The two lowest ⁴D levels of Fe²³⁺, by Lehmann's method

Fe²³⁺ has three electrons around a clamped point nucleus of charge Z = 26. In the continuum, H = Σᵢ(pᵢ²/2 − 26/rᵢ) + Σᵢ<ⱼ 1/rᵢⱼ hartree. The sector ⁴D has spin 3/2, L = 2 and even parity, with multiplets at E₁ ≤ E₂ ≤ …. Enclose E₁ and E₂.

Bounds and ranges are rounded outwards (lower ends down, upper ends up), with c and η rounded up. Gaps and the last table's ranges come from the printed numbers.

For a large nuclear charge Z, first-order perturbation theory gives:
order as Z → ∞ | configuration | energy | at Z = 26
1 | 90.8% 1s2s3d and 9.2% 1s2p3p | −(49/72)Z² + 0.3928Z | −449.84
2 | 90.8% 1s2p3p and 9.2% 1s2s3d | −(49/72)Z² + 0.4169Z | −449.22
3 | 98.7% 1s2s4d, 1.1% 1s2p4p and 0.2% 1s2p4f | −(21/32)Z² + 0.3068Z | −435.65

Lehmann's method needs a proved count of the ⁴D levels below some ρ. Bazley's inequality 1/r₁₂ ≥ P(P r₁₂ P)⁻¹P gives solvable Hamiltonians below H, where P projects on pairs from a set of hydrogenic and compact Slater-type orbitals. All omitted orbitals of each l are lowered to the first of them (marked ≥) and feel no repulsion, so the lowest state that uses one is infinitely degenerate, and caps every bound.
orbitals | states | cap (core + omitted orbitals) | E₁ ≥ | E₂ ≥ | E₃ ≥
no repulsion | – | – | −460.056 | −460.056 | −443.625
1s–2s, 2p–4p, 3d–4d, 4f | 66 | ³S + ≥5d at −431.856 | −451.139 | −450.625 | −436.893
1s–3s, 2p–4p, 3d–5d, 4f + 5 compact | 397 | ³P° + ≥5p at −430.290 | −450.253 | −449.582 | −436.000
1s–4s, 2p–4p, 3d–6d, 4f + 25 compact | 6844 | ³P° + ≥5p at −430.236 | −450.076 | −449.451 | −435.815
1s–7s, 2p–4p, 3d–9d, 4f–5f + 25 compact | 11542 | ³P° + ≥5p at −430.236 | −450.076 | −449.451 | −435.813

From above, 450 Gaussians exp(−Σ aᵢⱼ rᵢ·rⱼ) times (uₓ + iu_y)(vₓ + iv_y), with u and v linear in the rᵢ, projected on ⁴D, give E₁ ≤ −450.06218 and E₂ ≤ −449.43393. E₁ and E₂ are at least 0.61 apart; E₂ and E₃ are at least 13 apart. So exactly two levels lie below ρ = −435.813.

If (H − x)(H − ρ)/(H + c) is negative on a j-dimensional trial space, with H + c > 0, at least j levels lie between x and ρ. For normalized Ritz vectors ψᵢ with values Uᵢ, the inverse is needed only on Rᵢ = (H − Uᵢ)ψᵢ, and only from above (Goerisch). Split H into kinetic and potential energy, T + V. In this sector H ≥ −450.076, so a dilation gives 0.85T + V ≥ −450.076/0.85. Hence H + c ≥ 0.15(T + 40) for c = 535.6 ≥ 0.15 × 40 + 450.076/0.85. Heat kernels then give a matrix η ≥ ⟨Rᵢ,(T + 40)⁻¹Rⱼ⟩. As (ρ + c)/0.15 ≤ 666, level i loses about 666ηᵢᵢ/(ρ − Uᵢ) while that is well below the spacings. Otherwise a higher vector's loss can drag down the levels beneath it. The proved bounds solve the whole 2×2 problem, in ball arithmetic.
10 Gaussians (0.8 s):
  U₁ = −448.314, ‖R₁‖² = 66700, η₁₁ = 1.22, proved E₁ ≥ −492.5
  U₂ = −447.552, ‖R₂‖² = 61400, η₂₂ = 1.60, proved E₂ ≥ −485.1
30 Gaussians (2.8 s):
  U₁ = −449.944, ‖R₁‖² = 24900, loss ≈ 666 × 0.0884/14.1 = 4.2, proved E₁ ≥ −454.06
  U₂ = −449.317, ‖R₂‖² = 23200, loss ≈ 666 × 0.0997/13.5 = 4.9, proved E₂ ≥ −453.83
80 Gaussians (7.3 s):
  U₁ = −450.056, ‖R₁‖² = 7720, loss ≈ 666 × 0.00531/14.2 = 0.25, proved E₁ ≥ −450.305
  U₂ = −449.428, ‖R₂‖² = 7410, loss ≈ 666 × 0.00527/13.6 = 0.26, proved E₂ ≥ −449.685
200 Gaussians (33 s):
  U₁ = −450.0619, ‖R₁‖² = 2020, loss ≈ 666 × 2.75×10⁻⁴/14.2 = 0.013, proved E₁ ≥ −450.0749
  U₂ = −449.4337, ‖R₂‖² = 2110, loss ≈ 666 × 3.06×10⁻⁴/13.6 = 0.015, proved E₂ ≥ −449.4487
450 Gaussians (120 s):
  U₁ = −450.06218, ‖R₁‖² = 534, loss ≈ 666 × 5.15×10⁻⁵/14.2 = 0.0024, proved E₁ ≥ −450.06460
  U₂ = −449.43393, ‖R₂‖² = 508, loss ≈ 666 × 6.52×10⁻⁵/13.6 = 0.0032, proved E₂ ≥ −449.43712

Lower bounds with 450 Gaussians, and gaps relative to binding energies of about 32.4 and 31.8:
method | E₁ | E₂
comparison Hamiltonian | −450.076 (0.043%) | −449.451 (0.054%)
Lehmann without the weight 1/(H + c) | −490.4 (124%) | −484.0 (109%)
one vector, ρ = the next comparison level | −450.1065 (0.14%) | −449.43712 (0.010%)
one vector, ρ = the bound just proved for the level above | −450.1055 (0.13%) | −449.43712 (0.010%)
both vectors together | −450.06460 (0.0075%) | −449.43712 (0.010%)
For E₁, moving ρ from −449.451 to −435.813 by including the higher vector narrows the gap by a factor of 18.

The ⁴D continuum starts at the lowest ³S level of Fe²⁴⁺, which a separate calculation puts in [−417.6616, −417.6614]. The best enclosures follow, with each binding energy also written as 288/ν². The last two columns are the trial states', and uncertified.
i | Eᵢ | Eᵢ − E₁ | binding | ν | ⟨Σrᵢ⟩ | repulsion
1 | [−450.06460, −450.06218] | 0 | [32.4005, 32.4032] | [2.98127, 2.98141] | 0.729 | 9.774
2 | [−449.43712, −449.43393] | [0.6250, 0.6307] | [31.7723, 31.7758] | [3.01056, 3.01074] | 0.762 | 10.40